The Neumann gap of a polyomino of 16 squares

· · · · · · A · · ·
· · · · · B C D E F
G H I J K L M · N ·
· O · · · · P · · ·

With ∂ψ/∂n = 0 on the boundary of these 16 unit squares, the continuum −∇² has λ₁ = 0. Bound λ₂. Does the Payne–Weinberger bound for convex regions survive?

Bounds are rounded outwards (lower ones down, upper ones up). Widths and ratios come from the printed bounds.

Let m be the mean of ψ on a square. Over adjacent pairs, Σ(m − m′)² ≤ ∫|∇ψ|², and the variance within the squares is at most ∫|∇ψ|²/π². Adding the variances between and within them gives 1/λ₂ ≤ 1/a + 1/π², where a is the gap of the squares' graph Laplacian.

Dropping CM leaves a tree. Join every pair of squares by its path. By Cauchy–Schwarz, 16/a is at most the largest total length of the paths through one link.

link | smaller side | sizes | each side's summed distances to it | total length
BL | ABCDEFN | 7, 9 | 16, 23 | 7×9 + 9×16 + 7×23 = 368
KL | GHIJKO | 6, 10 | 14, 26 | 6×10 + 10×14 + 6×26 = 356
BC | ACDEFN | 6, 10 | 10, 32 | 6×10 + 10×10 + 6×32 = 352
JK | GHIJO | 5, 11 | 9, 36 | 5×11 + 11×9 + 5×36 = 334
IJ | GHIO | 4, 12 | 5, 47 | 4×12 + 12×5 + 4×47 = 296
CD | DEFN | 4, 12 | 5, 43 | 4×12 + 12×5 + 4×43 = 280
HI | GHO | 3, 13 | 2, 59 | 3×13 + 13×2 + 3×59 = 242
DE | EFN | 3, 13 | 2, 55 | 3×13 + 13×2 + 3×55 = 230
LM | MP | 2, 14 | 1, 43 | 2×14 + 14×1 + 2×43 = 128
GH | G | 1, 15 | 0, 73 | 15 + 73 = 88
HO | O | 1, 15 | 0, 73 | 15 + 73 = 88
EF | F | 1, 15 | 0, 69 | 15 + 69 = 84
EN | N | 1, 15 | 0, 69 | 15 + 69 = 84
MP | P | 1, 15 | 0, 57 | 15 + 57 = 72
AC | A | 1, 15 | 0, 51 | 15 + 51 = 66

So a ≥ 1/23 and λ₂ ≥ 0.0432. The full Laplacian has the diagonal (1, 2, 4, 2, 3, 1, 1, 3, 2, 2, 2, 3, 3, 1, 1, 1). With 0.0682 taken off it, the pivots are 0.932, 1.93, 2.34, 1.50, 2.27, 0.491, 0.932, 1.86, 1.39, 1.21, 1.11, 1.35, 1.02, −0.042, 0.200, 0.0016. Only N's is negative, so a > 0.0682 and λ₂ ≥ 0.0677. From above, try a bilinear ψ with these corner values:

  ·   ·   ·   ·   ·   ·  −9  −9   ·   ·   ·
  ·   ·   ·   ·   ·  −6  −8 −10 −13 −16 −16
 24  23  20  14   7  −2  −6  −9 −14 −16 −16
 24  23  21  14   7   0  −6  −7 −16 −15   ·
  ·  23  23   ·   ·   ·  −7  −7   ·   ·   ·

Summed from A to P, ∫|∇ψ|² = (10 + 112 + 52 + 100 + 40 + 0 + 6 + 40 + 256 + 294 + 394 + 160 + 34 + 12 + 16 + 4)/6 = 255, ∫ψ² = (2920 + 1144 + 2476 + 4810 + 7852 + 9216 + 19884 + 17050 + 10840 + 4116 + 520 + 520 + 1780 + 8376 + 18232 + 1642)/36 = 18563/6 and ∫ψ = 1. Without its mean, ψ gives λ₂ ≤ 0.0825. On triangles of diameter h, Crouzeix–Raviart elements with Liu's correction, and conforming linear ones, give these lower and upper bounds:

h | edges | lower | upper | width/upper | time
1 | 112 | 0.0717 | 0.0824 | 13% | 6 ms
1/2 | 416 | 0.0746 | 0.0789 | 5.4% | 10 ms
1/4 | 1600 | 0.0758 | 0.0776 | 2.3% | 20 ms
1/8 | 6272 | 0.07634 | 0.07701 | 0.87% | 0.2 s (also bounding λ₃ to λ₆)

The farthest corners are 10 apart across and 2 in height. For a convex region, Payne and Weinberger would give λ₂ ≥ π²/104 = 0.0949. Here that is false: it is 1.23 times the upper bound 0.07701, and the bilinear trial state already refutes it.